Counting the levels of a sum of two powers

In the continuum in three dimensions, H = −∇² + V(r) (ħ = 1, mass ½), with V(r) = r² + r^(3/2). For E = 20, 15 and 10, limit the number N(ℓ) of levels below E with angular momentum ℓ, and the total Σ(2ℓ + 1)N(ℓ).

Limits and their constants are rounded outwards to the digits shown (lower ones down, upper ones up), before being turned into whole counts. The tables' limits and the percentages come from the printed numbers.

In t = ln r, N(ℓ) counts the levels of −d²/dt² − q below −λ², where λ = ℓ + ½ and q = r²(E − V). At E = 20, q = 20r² − r^(7/2) − r⁴, which peaks at r ≈ 2.5 and vanishes at 3.62. As q ≤ 61.3 ≤ 8.5², only ℓ ≤ 7 can count (Hardy). Each nodal interval needs its own share of ∫q₊^p dt, where q₊ = max(q, 0) (Bargmann for p = 1, otherwise Glaser–Martin–Grosse–Thirring):
∫q₊ dt ≈ 62.325, times 1/2, gives N ≤ 31.17/λ
∫q₊² dt ≈ 2551.4, times 3/16, gives N ≤ 478.4/λ³
∫q₊⁴ dt ≈ 6578700, times 945/8192, gives N ≤ 758900/λ⁷
∫√q₊ dt ≈ 12.467, times 2/π, gives N ≤ 7.94, as V is monotonic (Calogero–Cohn)
Solvable wells in t, with y ∝ r^b, give both limits. Morse's c + A(2y − y²) has ⌈(√A − √(λ² − c))/|b| − ½⌉ levels. A negative count means none. Interval arithmetic proves:
(a) Aimed at ℓ = 0, y = (r/2.5)² allows q ≥ 59(2y − y²), so N ≥ ⌈3.340 − λ/2⌉.
(b) Aimed at ℓ = 5, y = (r/2.8)² allows q ≤ 6.5 + 61(2y − y²), so N ≤ ⌈3.406 − √(λ² − 6.5)/2⌉ for λ² > 6.5.
(c) Aimed at ℓ = 0, y = (r/3.2)² allows q ≤ 0.04 + 100(2y − y²), so N ≤ ⌈4.500 − √(λ² − 0.04)/2⌉.
The table has the three integral limits that depend on λ, which are to be rounded down, and the lettered ones, which are to be rounded up. Then come the range that all the limits prove, Calogero and Cohn's included, and the true N from a validated node count.
ℓ | p=1 | p=2 | p=4 | (a) | (b) | (c) | proved | N
0 | 62.4 | 3830 | 97200000 | 3.09 | none | 4.28 | 4–5 | 4
1 | 20.8 | 142 | 44500 | 2.59 | none | 3.76 | 3–4 | 3
2 | 12.5 | 30.7 | 1250 | 2.09 | none | 3.26 | 3–4 | 3
3 | 8.91 | 11.2 | 118 | 1.59 | 2.21 | 2.76 | 2–3 | 2
4 | 6.93 | 5.25 | 20.4 | 1.09 | 1.56 | 2.26 | 2 | 2
5 | 5.67 | 2.88 | 4.99 | 0.59 | 0.97 | 1.76 | 1 | 1
6 | 4.80 | 1.75 | 1.55 | 0.09 | 0.42 | 1.26 | 1 | 1
7 | 4.16 | 1.14 | 0.57 | −0.41 | −0.12 | 0.76 | 0 | 0
The total, 84, is bracketed by 4 + 9 + 15 + 14 + 18 + 11 + 13 = 84 and 5 + 12 + 20 + 21 + 18 + 11 + 13 = 100. For ℓ ≤ 7, Bargmann alone allows 459, and all the integrals 192. Numerically, as λ rises from ½, N drops at λ ≈ 0.93, 2.91, 4.88 and 6.85. These have Σλ ≈ 15.57 and Σλ³ ≈ 463.1, which are 50% and 97% of their Lieb–Thirring limits, 31.17 and 478.4.

At E = 15, q = 15r² − r^(7/2) − r⁴, which peaks at r ≈ 2.2 and vanishes at 3.09. As q ≤ 33.41 ≤ 6.5², only ℓ ≤ 5 can count. The integrals are about 34.001, 758.73, 581230 and 9.2110, so N ≤ 17.01/λ, 142.3/λ³, 67050/λ⁷ and 5.87.
(a) Aimed at ℓ = 0, y = (r/2.1)² allows q ≥ 32(2y − y²), so N ≥ ⌈2.328 − λ/2⌉.
(b) Aimed at ℓ = 4, y = (r/2.2)^(3/2) allows q ≤ 0.45 + 33(2y − y²), so N ≤ ⌈3.330 − 2√(λ² − 0.45)/3⌉ for λ² > 0.45.
(c) Aimed at ℓ = 0, y = (r/2.8)² allows q ≤ 0.09 + 56(2y − y²), so N ≤ ⌈3.242 − √(λ² − 0.09)/2⌉.
ℓ | p=1 | p=2 | p=4 | (a) | (b) | (c) | proved | N
0 | 34.1 | 1140 | 8590000 | 2.07 | none | 3.05 | 3–4 | 3
1 | 11.4 | 42.2 | 3930 | 1.57 | 2.44 | 2.51 | 2–3 | 2
2 | 6.81 | 9.11 | 110 | 1.07 | 1.73 | 2.01 | 2 | 2
3 | 4.86 | 3.32 | 10.5 | 0.57 | 1.04 | 1.50 | 1–2 | 1
4 | 3.78 | 1.57 | 1.80 | 0.07 | 0.37 | 0.998 | 1 | 1
5 | 3.10 | 0.86 | 0.45 | −0.43 | −0.30 | 0.50 | 0 | 0
The total, 35, is bracketed by 3 + 6 + 10 + 7 + 9 = 35 and 4 + 9 + 10 + 14 + 9 = 46.

At E = 10, q = 10r² − r^(7/2) − r⁴, which peaks at r ≈ 1.7 and vanishes at 2.47. As q ≤ 14.17 ≤ 4.5², only ℓ ≤ 3 can count. The integrals are about 14.433, 136.55, 18798 and 6.0037, so N ≤ 7.217/λ, 25.61/λ³, 2169/λ⁷ and 3.83.
(a) Aimed at ℓ = 0, y = (r/1.7)² allows q ≥ −0.05 + 14(2y − y²), so N ≥ ⌈1.370 − √(λ² + 0.05)/2⌉.
(b) Aimed at ℓ = 2, y = (r/1.9)² allows q ≤ 2.24 + 13(2y − y²), so N ≤ ⌈1.303 − √(λ² − 2.24)/2⌉ for λ² > 2.24.
(c) Aimed at ℓ = 0, y = (r/2.2)² allows q ≤ 0.04 + 23(2y − y²), so N ≤ ⌈1.898 − √(λ² − 0.04)/2⌉.
ℓ | p=1 | p=2 | p=4 | (a) | (b) | (c) | proved | N
0 | 14.5 | 205 | 278000 | 1.09 | none | 1.67 | 2 | 2
1 | 4.82 | 7.59 | 127 | 0.61 | 1.26 | 1.16 | 1–2 | 1
2 | 2.89 | 1.64 | 3.56 | 0.11 | 0.31 | 0.66 | 1 | 1
3 | 2.07 | 0.60 | 0.34 | −0.39 | −0.27 | 0.16 | 0 | 0
The total, 10, is bracketed by 2 + 3 + 5 = 10 and 2 + 6 + 5 = 13.